Bounds on the spin states of two spin-1/2 ions joined by a ligand at 135°

The cluster has four orbitals and six electrons, with model parameters in eV:
- ions A and B: orbital d₁ at ε = −2; U = 4
- ligand L: orbitals x and y at ε = −8; U = 4, J = 0.8
Each atom has Σ εᵢnᵢ + U Σ nᵢ↑nᵢ↓, plus Kanamori's (U − 5J/2)nᵢnⱼ − 2J Sᵢ·Sⱼ + J(c†ᵢ↑c†ᵢ↓cⱼ↓cⱼ↑ + h.c.) for each pair of its orbitals. The hopping −t Σσ (c†ᵢσ cⱼσ + h.c.) has t = 0.92 for A(d₁)–L(x); t = −0.92 for B(d₁)–L(x); t = 0.38 for A(d₁)–L(y) and B(d₁)–L(y).

E(S) is this finite model's lowest energy with total spin S, measured from −20 eV, the rounded minimum without hopping. Which spin is lowest, and how much of the Hilbert space does a proof need?

Bounds are rounded outwards (lower ones down, upper ones up, after a tiny safety margin that can shift even round values). Differences and percentages come from the printed numbers.

Write n(s) for an atom with n electrons and spin s. The atomic multiplets used below are
- A and B: 0(0) at 0; 1(1/2) at −2; 2(0) at 0
- L: 2(1) at −14.4; 2(0) at −12.8 and −11.2; 3(1/2) at −16; 4(0) at −16

Sort the states of spin S into classes by the multiplet on each atom, merging classes that differ by a symmetry of the bond pattern. If a state's parts have lengths xₖ, then ⟨H⟩ ≥ Σ fₖxₖ² − 2Σ τₖₗxₖxₗ, where fₖ is class k's atomic energy and τₖₗ, for l < k, is the norm of the hopping between two classes. So this comparison matrix's lowest eigenvalue bounds E(S) from below. The matrix has five classes for S = 0 and three classes for S = 1.

class | A L B | f | τ to earlier rows, S = 0 | τ to earlier rows, S = 1 | x² at the bound, S = 0 | true weight
1 | 1(1/2) 4(0) 1(1/2) | 0 | – | – | 0.662 | 0.702
2 | 2(0) 3(1/2) 1(1/2) | 2 | 1.41 to 1 | 1.41 to 1 | 0.299 | 0.272
3 | 2(0) 4(0) 0(0) | 4 | 1.41 to 2 | no such state | 0.024 | 0.014
4 | 2(0) 2(1) 2(0) | 5.6 | no such state | 1.41 to 2 | – | –
5 | 2(0) 2(0) 2(0) | 7.2 | 1.41 to 2 | no such state | 0.009 | 0.008
6 | 2(0) 2(0) 2(0) | 8.8 | 1.41 to 2 | no such state | 0.006 | 0.004

With their entries unrounded, the matrices' lowest eigenvalues are at least −0.945 and −0.797. Next, keep all states below a cut in f. Alone they give an upper bound. Keeping their coupling to the rest, whose own block is replaced by floors from its comparison matrix, gives a lower bound. For S = 0 the cuts keep 1, 5 and 7 of 10 states. The last row is a verified diagonalization, and the others took 0.05 s in all.

method | E(0) | E(1)
classes by charge alone | ≥ −0.936 | ≥ −0.797
classes by multiplet | ≥ −0.945 | ≥ −0.797
cut at 1 eV | [−0.945, 0.001] | [−0.797, 0.001]
cut at 3 eV | [−0.870, −0.726] | [−0.763, −0.726]
cut at 6 eV | [−0.870, −0.776] | [−0.763, −0.762]
all states | [−0.8692, −0.8691] | [−0.7627, −0.7626]

For S = 0 the multiplet bound misses the last row's upper end by 0.0759 eV, or 8.7% of |E(0)|, which measures the gain from hopping. Making the true state's couplings between classes all negative changes nothing, so the slack comes from its parts not attaining the norms and floors. Finer classes needn't help: for S = 0, splitting the charge classes by multiplet lowers the bound. The ground state is a singlet, and the triplet is 106.4 to 106.6 meV higher. Given its upper bound, the rows down to classes by charge alone already exclude the other spin shown.

With every hopping scaled, the bound by multiplet and a numerical eigenvector give these brackets.

factor | E(0) | E(1) | width/|E(0)|
0.25 | [−0.06192, −0.06126] | [−0.06075, −0.06043] | 1.1%
0.5 | [−0.2467, −0.2379] | [−0.2309, −0.2268] | 3.7%
1.5 | [−1.945, −1.754] | [−1.534, −1.441] | 11%
2 | [−3.105, −2.787] | [−2.358, −2.192] | 11%